Ising model on the triangular bilayer: how to share the energy among clusters

The infinite triangular bilayer consists of the integer points (x, y, z) with z = 0 or 1, with metric R² = x² + xy + y² + z². Each site has a spin σ = ±1, and H = Σ J σᵢσⱼ − Σ h σᵢ, counting each pair once, with couplings labelled by symmetry class.

class | R² | example | pairs per site
1 | 1 | (0,0,0) to (1,0,0), Δz = 0 | 3
1′ | 1 | (0,0,0) to (0,0,1), Δz = ±1 | 1/2

Bound the ground-state energy per site, E₀, for (J₁, J₁′, h) = (4, 1, 3), (6, −1, 11) and (3, 3, 1).

With spatial averages M = ⟨σ⟩ and C = ⟨σᵢσⱼ⟩, the energy per site is E = 3J₁C₁ + (1/2)J₁′C₁′ − hM. If a cluster's energy ε averages to E over its symmetry images, then E₀ ≥ min ε. Equal shares divide each coefficient by the number of such terms in the cluster. Optimized shares, from a linear program, move weight between terms that are congruent under the lattice's symmetries. Consistent marginals also allow differences of congruent products that are not in H, which average to zero too. Every bound is checked exactly on all states. The clusters need not be nested, and a site's letter also stands for its value.

sites | cluster | terms in M, C₁, C₁′ | states up to symmetry
6 | a (0,0,0), b (1,0,0), c (0,1,0), d (0,0,1), e (1,0,1), f (0,1,1) | 6, 6, 3 | 13
8 | a (0,0,0), b (1,0,0), c (0,1,0), d (1,1,0), e (0,0,1), f (1,0,1), g (0,1,1), k (1,1,1) | 8, 10, 4 | 58
12 | a (1,0,0), b (2,0,0), c (0,1,0), d (2,1,0), e (0,2,0), f (1,2,0), g (1,0,1), k (2,0,1), l (0,1,1), m (2,1,1), o (0,2,1), p (1,2,1) | 12, 12, 6 | 237
14 | a (1,0,0), b (2,0,0), c (0,1,0), d (1,1,0), e (2,1,0), f (0,2,0), g (1,2,0), k (1,0,1), l (2,0,1), m (0,1,1), o (1,1,1), p (2,1,1), r (0,2,1), s (1,2,1) | 14, 24, 7 | 904

The 6-site cluster can be checked by hand. The table below lists its states up to symmetry, with their sums of the terms in M, C₁, C₁′, and their energies.
For (4, 1, 3), equal shares for (M, C₁, C₁′) are (−1/2, 2, 1/6), which gives ε₁ ≥ −31/6.
For (6, −1, 11), equal shares are (−11/6, 3, −1/6), which gives ε₂ ≥ −61/6.
For (3, 3, 1), equal shares are (−1/6, 3/2, 1/2), which gives ε₃ ≥ −9/2.

abcdef | sums of its terms | 6ε₁ | 6ε₂ | 6ε₃
++++++ | 6, 6, 3 | 57 | 39 | 57
+++++− | 4, 2, 1 | 13 | −9 | 17
++++−− | 2, 2, −1 | 17 | 15 | 13
+++−−− | 0, 6, −3 | 69 | 111 | 45
++−++− | 2, −2, 3 | −27 | −61 | −11
++−+−+ | 2, −2, −1 | −31 | −57 | −23
++−+−− | 0, −2, 1 | −23 | −37 | −15
++−−−+ | 0, −2, −3 | −27 | −33 | −27
++−−−− | −2, 2, −1 | 29 | 59 | 17
+−−+−− | −2, −2, 3 | −15 | −17 | −7
+−−−+− | −2, −2, −1 | −19 | −13 | −19
+−−−−− | −4, 2, 1 | 37 | 79 | 25
−−−−−− | −6, 6, 3 | 93 | 171 | 69

For (4, 1, 3), take σ = −1 only where x − y − z ≡ 0 mod 3 (6-site cell). Its moments (M, C₁, C₁′) are (1/3, −1/3, −1/3), so E₀ ≤ −31/6. The table gives a lowest state of each cluster under equal shares, and its lower bounds. Gaps, in brackets, are relative to the ordering energy (a uniformly random configuration’s energy minus this one’s), 31/6. Consistent marginals gain nothing over optimized shares on these clusters. An entry “same” repeats the bound to its left.

sites | lowest state | equal | optimized
6 | ++−+−+ | −31/6 | same
8 | +−−+−++− | −77/10 (49%) | −31/6
12 | +−−++−−++−−+ | −25/2 (142%) | same
14 | +−−+++−−+++−−+ | −95/14 (31%) | −31/6

So E₀ = −31/6. On 8 sites equal shares pick +−−+−++−, which, averaged over the cluster's symmetries, gives ⟨bc⟩ = 1 but ⟨ab⟩ = −1, although these are congruent.

For (6, −1, 11), take σ = −1 only where x − y ≡ 0 mod 3 (6-site cell). Its moments are (1/3, −1/3, 1), so E₀ ≤ −61/6. Gaps, in brackets, are relative to the ordering energy, 61/6. Consistent marginals gain nothing over optimized shares on these clusters.

sites | lowest state | equal | optimized
6 | ++−++− | −61/6 | same
8 | +−−++−−+ | −113/10 (11%) | −61/6
12 | +−−++−+−−++− | −37/2 (82%) | same
14 | +−−+++−+−−+++− | −155/14 (8.9%) | −61/6

So E₀ = −61/6.

For (3, 3, 1), take σ = −1 only where y + z ≡ 0 mod 2 (4-site cell). Its moments are (0, −1/3, −1), so E₀ ≤ −9/2. Gaps, in brackets, are relative to the ordering energy, 9/2. Consistent marginals gain nothing over optimized shares on these clusters.

sites | lowest state | equal | optimized
6 | ++−−−+ | −9/2 | same
8 | +−−+−++− | −69/10 (53%) | −9/2
12 | +−−++−−++−−+ | −21/2 (133%) | same
14 | +−−+++−−++−−−+ | −6 (33%) | −9/2

So E₀ = −9/2.

The linear programs for the two largest clusters took 0.08 s on 12 sites and 0.3 s on 14 sites.